The magnetization curve of the spin-(½, 3/2) XXZ chain with single-ion anisotropy

Each cell n ∈ ℤ has spins aₙ and bₙ of lengths ½ and 3/2 (ħ = 1), and

H = H₀ − h Sᶻ_total, with H₀ = Σₙ [aˣₙbˣₙ + aʸₙbʸₙ + bˣₙaˣₙ₊₁ + bʸₙaʸₙ₊₁ + 2 (aᶻₙbᶻₙ + bᶻₙaᶻₙ₊₁) − 0.25 (bᶻₙ)²].

Bound M, the ground state's Sᶻ per cell, for h ≥ 0.

Bounds on energies, M and h are rounded outwards (lower ones down, upper ones up). Widths come from the printed bounds.

Let e(h) be the ground-state energy per cell. At h = 5.4, the translates of

K = aˣ₁bˣ₁ + aʸ₁bʸ₁ + bˣ₁aˣ₂ + bʸ₁aʸ₂ + 1.5 aᶻ₁bᶻ₁ + 0.5 aᶻ₂bᶻ₂ + 2 bᶻ₁aᶻ₂ − 0.25 (bᶻ₁)² − 2.25 aᶻ₁ − 3.15 aᶻ₂ − 5.25 bᶻ₁ − 0.15 bᶻ₂

add up to H. The lowest sectors of K begin at −8.875 for total Sᶻ = 0 (14 states), −8.821 for 1 (12), −9.2101 for 2 (8) and −9.157 for 3 (4). So e(5.4) ≥ −9.211.

Below, L ≤ e comes in the same way from clusters of up to seven spins, with the best added operator that cancels between translates. These are separate certificates, which are not printed, and L(5.4) = −9.19055 improves on the bound from K. A matrix-product state with ⟨H₀⟩ ≤ ε and magnetization m (both rounded safely) gives e ≤ U = ε − hm, rounded up. Reversing all spins shows that M ≥ 0 for h > 0. A ground state at h is a trial state at h′, so (h′ − h)M ≤ U(h) − L(h′), and the best h′ on each side gives the last column. A cluster certificate proves M = 2 for h > 6.590.

h | ε | m | U | L | proved M
0 | −3.79053 | 1 | −3.79053 | −3.79055 | within ±1.01
0.6 | −3.79053 | 1 | −4.39053 | −4.39055 | 0.99996 to 1.00001
1.2 | −3.79053 | 1 | −4.99053 | −4.99055 | 0.99998 to 1.00001
1.8 | −3.79053 | 1 | −5.59053 | −5.59055 | 0.99998 to 1.00001
2.4 | −3.79053 | 1 | −6.19053 | −6.19055 | 0.99999 to 1.00001
3 | −3.79053 | 1 | −6.79053 | −6.79055 | 0.99999 to 1.00001
3.6 | −3.79053 | 1 | −7.39053 | −7.39055 | 0.99999 to 1.00002
4.2 | −3.79053 | 1 | −7.99053 | −7.99055 | 0.99999 to 1.00002
4.8 | −3.79053 | 1 | −8.59053 | −8.59055 | 0.99999 to 1.00004
5.4 | −3.79053 | 1 | −9.19053 | −9.19055 | 0.999 to 1.066
6 | −2.0335 | 1.298 | −9.8215 | −9.8301 | 1.05 to 1.57
6.6 | 2.4375 | 2 | −10.7625 | −10.7625 | 2

The trial energy −3.79053 − h exceeds L(0) by at most 0.00002 and L(5.4) by at most 0.00002, so 1 − 0.00002/h ≤ M ≤ 1 + 0.00002/(5.4 − h) in between. For 1.35 ≤ h ≤ 4.05, this keeps M within 0.99998 to 1.00002, where 1 is 1/2 of saturation. The trial state at h = 0 has, averaged over n, ⟨aᶻₙ⟩ = −0.465, ⟨bᶻₙ⟩ = 1.465, ⟨aˣₙbˣₙ + aʸₙbʸₙ⟩ = −0.225, ⟨bˣₙaˣₙ₊₁ + bʸₙaʸₙ₊₁⟩ = −0.225, ⟨aᶻₙbᶻₙ⟩ = −0.699, ⟨bᶻₙaᶻₙ₊₁⟩ = −0.699 and ⟨(bᶻₙ)²⟩ = 2.182.

At h = 3, the rows 0 and 5.4 give (−3.79055 + 6.79053)/3 ≤ M ≤ (−6.79053 + 9.19055)/2.4. That interval depends on the cluster (a run of sites in the order a₁, b₁, a₂, …) as follows. The row a₁…b₂ beats the −9.211 of K on the same cluster, because K has only simple weights and no other added operator.

best of up to three clusters of each length, by the sum of both L | L(0) | L(5.4) | M(3) | width, as a part of saturation | time
a₁b₁a₂ | −4.02 | −9.205 | 0.923 to 1.007 | 4.2% | 0.07 s
a₁…b₂ | −3.7959 | −9.1959 | 0.9982 to 1.0023 | 0.21% | 0.2 s
a₁…a₃ | −3.79108 | −9.19107 | 0.99981 to 1.00023 | 0.021% | 0.3 s
a₁…b₃ | −3.79072 | −9.19072 | 0.99993 to 1.00008 | 0.0075% | 1 s
first table (up to 7 spins) | −3.79055 | −9.19055 | 0.99999 to 1.00001 | 0.0010% | 8 s

The rounded table can't prove an exactly flat plateau, but it limits how wide one can be. A state of magnetization M has ⟨H₀⟩ ≥ L + hM for every row of the first table. To be a ground state it must lie at or below every trial energy, which is possible only between the fields listed here for chosen values of M.

M | ⟨H₀⟩ ≥ | lowest h | highest h
0 | −3.79055 | 0 | (−3.79053 + 3.79055)/1 ≤ 0.01
1 | −3.79055 | 0 | (−2.0335 + 3.79055)/(1.298 − 1) ≤ 5.90